Ground-state bootstrap of coupled anharmonic modes

On the whole of ℝ², with ħ = 1, H = ½(p_x² + p_y²) + V and
  V = 0.5x² + x⁴ + 0.25y⁴ + 0.1xy³ + 0.1y³.
Bound the ground energy E₀ on both sides.

Bounds, including derived ones, are rounded outwards (lower ones down, upper ones up). Widths and growth factors come from the printed numbers, and keep two significant digits.

The partial derivatives of V are
  V_x = 4x³ + 0.1y³ + x
  V_y = 0.3xy² + y³ + 0.3y²
Stationarity, ⟨[H, O]⟩ = 0, gives
  O = xp_x: ⟨p_x²⟩ = 4⟨x⁴⟩ + 0.1⟨xy³⟩ + ⟨x²⟩
  O = yp_y: ⟨p_y²⟩ = 0.3⟨xy³⟩ + ⟨y⁴⟩ + 0.3⟨y³⟩
  O = p_x: 4⟨x³⟩ + 0.1⟨y³⟩ + ⟨x⟩ = 0
  O = p_y: 0.3⟨xy²⟩ + ⟨y³⟩ + 0.3⟨y²⟩ = 0
So E₀ = ⟨ε⟩, with ε = 3x⁴ + 0.3xy³ + 0.75y⁴ + 0.25y³ + x².

Every state has ⟨O†O⟩ ≥ 0, and the ground state also has ⟨O†[H, O]⟩ ≥ 0, as O cannot lower its energy. For O = ∂_x + W, with a polynomial W, these are ⟨P⟩ ≥ 0 and ⟨N⟩ ≥ 0, where
  P = xV_x + W² − W_x, N = ½V_xx − 2WV_x + 0.5|∇W|², and likewise in the other variables.

From below:
  O = ∂_x + 1.5x: P₁ = 4x⁴ + 0.1xy³ + 3.25x² − 1.5
  O = ∂_y + 0.1 + 0.8y: P₂ = 0.3xy³ + y⁴ + 0.3y³ + 0.64y² + 0.16y − 0.79
  ε − 0.5P₁ − 0.5P₂ = x⁴ + 0.1xy³ + 0.25y⁴ + 0.1y³ − 0.625x² − 0.32y² − 0.08y + 1.145
This equals 0.89 + vᵀGv, where the positive pivots of G's Gaussian elimination show that it is a sum of squares:
  v = (y², xy, x², y, 1), G = [0.25, 0.05, −0.04, 0.05, −0.17; 0.05, 0.08, 0, 0, 0; −0.04, 0, 1, 0, −0.3125; 0.05, 0, 0, 0.02, −0.04; −0.17, 0, −0.3125, −0.04, 0.255], pivots ≈ 0.25, 0.070, 0.99, 0.0085, 0.0035
Hence E₀ ≥ 0.89.

From above:
  O = ∂_x + 2.5x: N₃ = −20x⁴ − 0.5xy³ + x² + 3.625
  O = ∂_y + 1.7y: N₄ = −1.02xy³ − 3.4y⁴ − 1.02y³ + 0.3xy + 1.5y² + 0.3y + 1.445
  −ε − 0.2N₃ − 0.3N₄ = x⁴ + 0.106xy³ + 0.27y⁴ + 0.056y³ − 1.2x² − 0.09xy − 0.45y² − 0.09y − 1.1585
This equals −1.77 + vᵀGv:
  v = (y², xy, x², y, 1), G = [0.27, 0.053, −0.01, 0.028, −0.24; 0.053, 0.02, 0, 0, −0.045; −0.01, 0, 1, 0, −0.6; 0.028, 0, 0, 0.03, −0.045; −0.24, −0.045, −0.6, −0.045, 0.6115], pivots ≈ 0.27, 0.0096, 1.0, 0.024, 0.013
Hence E₀ ≤ 1.77.

Give weight 1 to x and y and weight 2 to each momentum. Both conditions, for all O up to a total weight, and stationarity, for products of two such O, form a semidefinite program in the moments. Its least and greatest ⟨H⟩ bound E₀, and its duals are checked exactly. The width between the bounds is relative to the zero-point energy, E₀ − min V ≈ 1.22.

constraints | free moments | lower | upper | width | seconds
⟨V⟩ with position moments only | 14 | −0.0007 | none | — | 0.009
weight 2, without ⟨O†[H, O]⟩ ≥ 0 | 11 | 0.93 | none | — | 0.02
weight 2 (8 operators) | 17 | 0.93 | 1.69 | 0.62 | 0.02
weight 3 (16 operators) | 35 | 1.2143 | 1.247 | 0.027 | 0.06
weight 4 (30 operators) | 52 | 1.216800 | 1.21728 | 3.9×10⁻⁴ | 0.3
weight 5 (50 operators) | 85 | 1.21681089 | 1.21681150 | 5.0×10⁻⁷ | 2
weight 6 (80 operators) | 115 | 1.21681091 | 1.21681092 | 8.2×10⁻⁹ | 8

Trial states give E₀ ≤ 1.21760 (Hartree product) and E₀ ≤ 1.21681092 (44 oscillator states a variable). The bootstrap's upper bound passes the first at weight 4.

With constraints left out at weight 4, each bound's distance from the opposite end of the best interval, [1.21681091, 1.21681092], grows by the factor in brackets:

restriction | lower | upper
momenta appear in no product | 1.2104 (×590) | 1.68 (×990)
no O above weight 2 mixes variables | 1.21647 (×31) | 1.2203 (×7.4)
⟨O†O⟩ only to weight 3 | 1.2144 (×220) | 1.2260 (×20)
no O of weight 4 acts on x | 1.2156 (×110) | 1.232 (×32)
no O of weight 4 acts on y | 1.2154 (×130) | 1.234 (×37)

The same constraints bound other means. The further columns are uncertified.

mean of | certified at weight 4 | a loose optimum at weight 2, without ⟨O†[H, O]⟩ ≥ 0 | Hartree product state
x | [0.00369, 0.00390] | 0.0040 | 0.0038
y | [−0.10308, −0.10234] | −0.10 | −0.10
x² | [0.25707, 0.25745] | 0.33 | 0.26
y² | [0.4709, 0.4724] | 0.65 | 0.47
xy | [−0.01035, −0.01013] | −0.013 | −0.00038
x⁴ | [0.18253, 0.18273] | 0.11 | 0.18
p_x² | [0.98595, 0.98633] | 0.76 | 0.99

The covariance of x and y is in [−0.00998, −0.00972], so they are anticorrelated. The variance of y is at least 0.46, so the dipole sum rule makes its polarizability at least 4 × 0.46² ≥ 0.846. The harmonic approximation min V + ½Σω, with min V ≈ −0.00068 and ω ≈ 0.30, 1.00, gives 0.64932, which is provably too low.